Building a superpotential for a Coulomb-plus-two-thirds-power potential for bottom–charm mesons, one function at a time

In the continuum in three dimensions, H = −0.4∇² + V(r), in GeV and GeV⁻¹, for a reduced mass of 1.25, with V(r) = −0.4/r + 0.4r^(2/3). Bound the lowest level E with ℓ = 0 and with ℓ = 1 by factorizing H. Errors are relative to the kinetic energy.

Bounds are rounded outwards (lower ones down, upper ones up). Errors come from the printed numbers, unless stated otherwise.

For ℓ = 0 and any φ(r), let A = d/dr − 1/r + φ. On reduced radial functions H = 0.4A†A + L, where L = V + 0.4(φ′ + 2φ/r − φ²), so E ≥ inf L (Barta), as A†A ≥ 0. If the solution of Au = 0 has a finite norm and energy, it gives the upper bound ⟨L⟩. Maximizing inf L is a convex problem. Of 28 candidate terms, each step adds the one that does best and can be rounded and proved in interval arithmetic, with near ties going to the shorter formula. A few of the others, picked by rank, are compared with it, using unrounded and uncertified optima. The tables give each step's bounds, L at a few radii, and the time to round and prove the lower bound. Errors are measured from the middle of the node count's interval.

1. Alone, a constant leaves an error of 27%. Using 1/(5 + r) instead would make it 1.6 times as large, and using e^(−0.2r) instead would make it 1.7 times as large. With φ = 0.9, L = 0.32/r − 0.324 + 0.4r^(2/3) ≥ 0.393, tightest at r ≈ 1.1. Here u = r exp(−0.9r).
2. Adding 1/(5 + r) removes 98% of the error. That gain would be 96% as large with r/(25 + r²), 92% with r/√(25 + r²) and under 1% with 1/r. With φ = 2.35 − 9.111/(5 + r), L = 1.48/r − 2.209 + 0.4r^(2/3) − 7.2888/(r(5 + r)) + 17.12868/(5 + r) − 29.5597284/(5 + r)² ≥ 0.4889, tightest at r ≈ 0.63 and 2.2. Here u = r (5 + r)^(9.111) exp(−2.35r).
3. Adding r e^(−r²) removes 65% of the error. That gain would be 99% as large with r/(25 + r²), 35% with r^(1/3) and under 1% with 1/r. With φ = 2.38 − 9.3263/(5 + r) + 0.0131r e^(−r²), L = 1.504/r − 2.26576 + 0.4r^(2/3) − 7.46104/(r(5 + r)) + 17.7572752/(5 + r) − 31.061428676/(5 + r)² + 0.01572e^(−r²) − 0.0249424r e^(−r²) − 0.01048r²e^(−r²) + 0.097739624r e^(−r²)/(5 + r) − 0.000068644r²e^(−2r²) ≥ 0.48999, tightest at r ≈ 0.39, 1.2 and 2.4.
4. Adding r e^(−0.04r²) removes 41% of the error. That gain would be 93% as large with r/(25 + r²). With φ = 2.57 − 10.27/(5 + r) + 0.0075r e^(−r²) − 0.0316r e^(−0.04r²), φ′ = 10.27/(5 + r)² + 0.0075(1 − 2r²)e^(−r²) + 0.001264(2r² − 25)e^(−0.04r²) and L ≥ 0.49023, tightest at r ≈ 0.47 and 1.3.

A validated node count gives 0.490569478 < E < 0.490569479, with a kinetic energy near 0.355.
step | lower | error | upper | error | L(0.2) | L(0.74) | L(1.4) | L(2.3) | L(4) | time
1 | 0.393 | 27% | 0.507 | 4.6% | 1.413 | 0.436 | 0.405 | 0.512 | 0.764 | 10 ms
2 | 0.4889 | 0.47% | 0.4905786 | 0.0026% | 0.5201 | 0.4892 | 0.4899 | 0.4890 | 0.5047 | 50 ms
3 | 0.48999 | 0.16% | 0.4905731 | 0.0010% | 0.49662 | 0.49062 | 0.49006 | 0.49004 | 0.50048 | 0.1 s
4 | 0.49023 | 0.096% | 0.49056995 | 0.00013% | 0.50002 | 0.49052 | 0.49025 | 0.49035 | 0.49069 | 0.2 s

Refitting without one term multiplies the final unrounded error by 14 (a constant), 11 (1/(5 + r)), 2.6 (r e^(−r²)) and 1.8 (r e^(−0.04r²)). At step 4 the dual optimum (uncertified), the lowest-energy distribution that these terms can't rule out, puts probabilities 0.196, 0.578, 0.222 and 0.004 at r ≈ 0.480, 1.32, 2.77 and 5.02. Its ⟨r⟩ ≈ 1.49 and ⟨V⟩ ≈ 0.135 compare with the true 1.49 and 0.136.

For ℓ = 1, L = V + 0.4(φ′ + 4φ/r − φ²).

1. Alone, a constant leaves an error of 22%. Using 1/(10 + r) instead would make it 1.4 times as large, and using e^(−0.1r) instead would make it 1.5 times as large. With φ = 0.9, L = 1.04/r − 0.324 + 0.4r^(2/3) ≥ 0.825, tightest at r ≈ 2.3. Here u = r² exp(−0.9r).
2. Adding e^(−0.2r) removes 98% of the error. That gain would be 99% as large with r e^(−0.1r). With φ = 1.794 − 1.4663e^(−0.2r), L = 2.4704/r − 1.2873744 + 0.4r^(2/3) − 2.34608e^(−0.2r)/r + 2.22173776e^(−0.2r) − 0.860014276e^(−0.4r) ≥ 0.8988, tightest at r ≈ 1.6 and 3.6. Here u = r² exp(−1.794r − 7.3315e^(−0.2r)).
3. Adding r e^(−0.25r²) removes 71% of the error. That gain would be 67% as large with e^(−2r). With φ = 1.82 − 32e^(−0.2r)/21 + 0.0149r e^(−0.25r²), L = 2.512/r − 1.32496 + 0.4r^(2/3) − 256e^(−0.2r)/(105r) + 2048e^(−0.2r)/875 − 2048e^(−0.4r)/2205 + 0.0298e^(−0.25r²) − 0.0216944r e^(−0.25r²) − 0.00298r²e^(−0.25r²) + 1192r e^(−0.05r(4 + 5r))/65625 − 0.000088804r²e^(−0.5r²) ≥ 0.89976, tightest at r ≈ 2.9.

A validated node count gives 0.90015225 < E < 0.90015226, with a kinetic energy near 0.338.
step | lower | error | upper | error | L(0.7) | L(1.6) | L(2.5) | L(3.6) | L(6) | time
1 | 0.825 | 22% | 0.918 | 5.3% | 1.477 | 0.873 | 0.829 | 0.904 | 1.170 | 10 ms
2 | 0.8988 | 0.40% | 0.900165 | 0.0038% | 0.9249 | 0.8989 | 0.8996 | 0.8989 | 0.9185 | 60 ms
3 | 0.89976 | 0.12% | 0.9001557 | 0.0010% | 0.90520 | 0.90003 | 0.89980 | 0.89979 | 0.9128 | 0.1 s

At step 3 the dual optimum (uncertified), the lowest-energy distribution that these terms can't rule out, puts probabilities 0.2099, 0.7891 and 0.0010 at r ≈ 1.12, 2.97 and 3.38. Its ⟨r⟩ ≈ 2.58 and ⟨V⟩ ≈ 0.562 compare with the true 2.59 and 0.562.

These factorizations alone put the excitation energy between 0.40919 and 0.40993.